An exciton in a dielectric quantum well

Both carriers lie in the midplane of a slab of width L = 4, with 3/2 times its surroundings' permittivity, so v = 1/r + 2Σ 0.2ⁿ/√(r² + 16n²) over n ≥ 1. In excitonic units the relative motion in the continuum plane has H = −½∇² + V, with V = −v. Enclose E, the second level with angular momentum m = 0.

Bounds are rounded outwards (lower ones down, upper ones up), and coefficients so as to lower each tangent and raise the parabola. Gaps and percentages come from the printed numbers.

Near 0, v ≈ 1/r + 0.1116, and far out v ≈ 1.5/r − 7.5/r³. Since V ≥ −1.5/r, the Coulomb level with one node, n = 3/2, gives E ≥ −1.5²/(2·1.5²) = −1/2. V is convex in 1/r, so it lies above its tangent at r = 2.1, −0.08 − 1.042/r. Hence E ≥ −0.08 − 1.042²/(2·1.5²) ≥ −0.3213. V is concave in r², so it lies below the parabola −0.2932 + 0.001876r² that touches at r = 7. Its frequency is ω = √0.003752, so E ≤ −0.2932 + 3ω ≤ −0.1094.

Some values, each from the unrounded v:
r | r·v | V | tangent | parabola
0.1 | 1.01 | −10.1 | −10.5 | −0.293
0.3 | 1.03 | −3.44 | −3.55 | −0.293
0.8 | 1.09 | −1.36 | −1.38 | −0.292
2 | 1.20 | −0.601 | −0.601 | −0.286
3 | 1.27 | −0.424 | −0.427 | −0.276
5 | 1.36 | −0.272 | −0.288 | −0.246
8 | 1.42 | −0.178 | −0.210 | −0.173
20 | 1.48 | −0.0742 | −0.132 | 0.457

Temple's E ≥ ⟨H⟩ − variance/(ρ − ⟨H⟩) needs a floor ρ under all but two levels of m = 0. The tangent at r = 5.2, with n = 5/2, gives −0.0298 − 1.214²/(2·2.5²) ≥ −0.1478. That is used as ρ.

Lehmann's and Ritz's bounds from (1 + (α − 2)r)exp(−αr), with a geometric sequence of α chosen afresh in each row. The moments (uncertified) are Ritz's, and the variance is that of the mixture with the highest Temple bound. Gaps are relative to the binding at the best upper bound.
functions | first α | ratio | ⟨r⟩ | ⟨v⟩ | variance | lower | upper | gap/binding | seconds, given the α
2 | 0.75 | 1.2 | 3.31 | 0.564 | 9.2e-6 | −0.309676 | −0.309616 | 1.9e-4 | 0.08
3 | 0.75 | 1.3 | 3.32 | 0.560 | 6.2e-7 | −0.3096280 | −0.3096256 | 7.8e-6 | 0.03
4 | 0.7 | 1.2 | 3.32 | 0.560 | 6.3e-7 | −0.3096279 | −0.3096266 | 4.2e-6 | 0.04
6 | 0.6 | 1.2 | 3.32 | 0.560 | 9.0e-10 | −0.3096272139 | −0.3096272084 | 1.8e-8 | 0.05

So −0.3096272139 ≤ E ≤ −0.3096272084. Half of the variance comes from r < 1.0 with two functions, and from r < 3.7 with 6. Relative to the binding energy, the earlier lower bounds fall short of the best upper one by 61% (Coulomb) and 3.8% (tangent).

Varying L:
L | tangent | parabola | lower | upper
1.4 | −0.4126 | −0.1214 | −0.37118 | −0.37117
2.8 | −0.3516 | −0.1149 | −0.33114 | −0.33113
4 | −0.3213 | −0.1094 | −0.30963 | −0.30962
5.6 | −0.2972 | −0.1029 | −0.29074 | −0.29073
11.2 | −0.2615 | −0.0876 | −0.26022 | −0.26021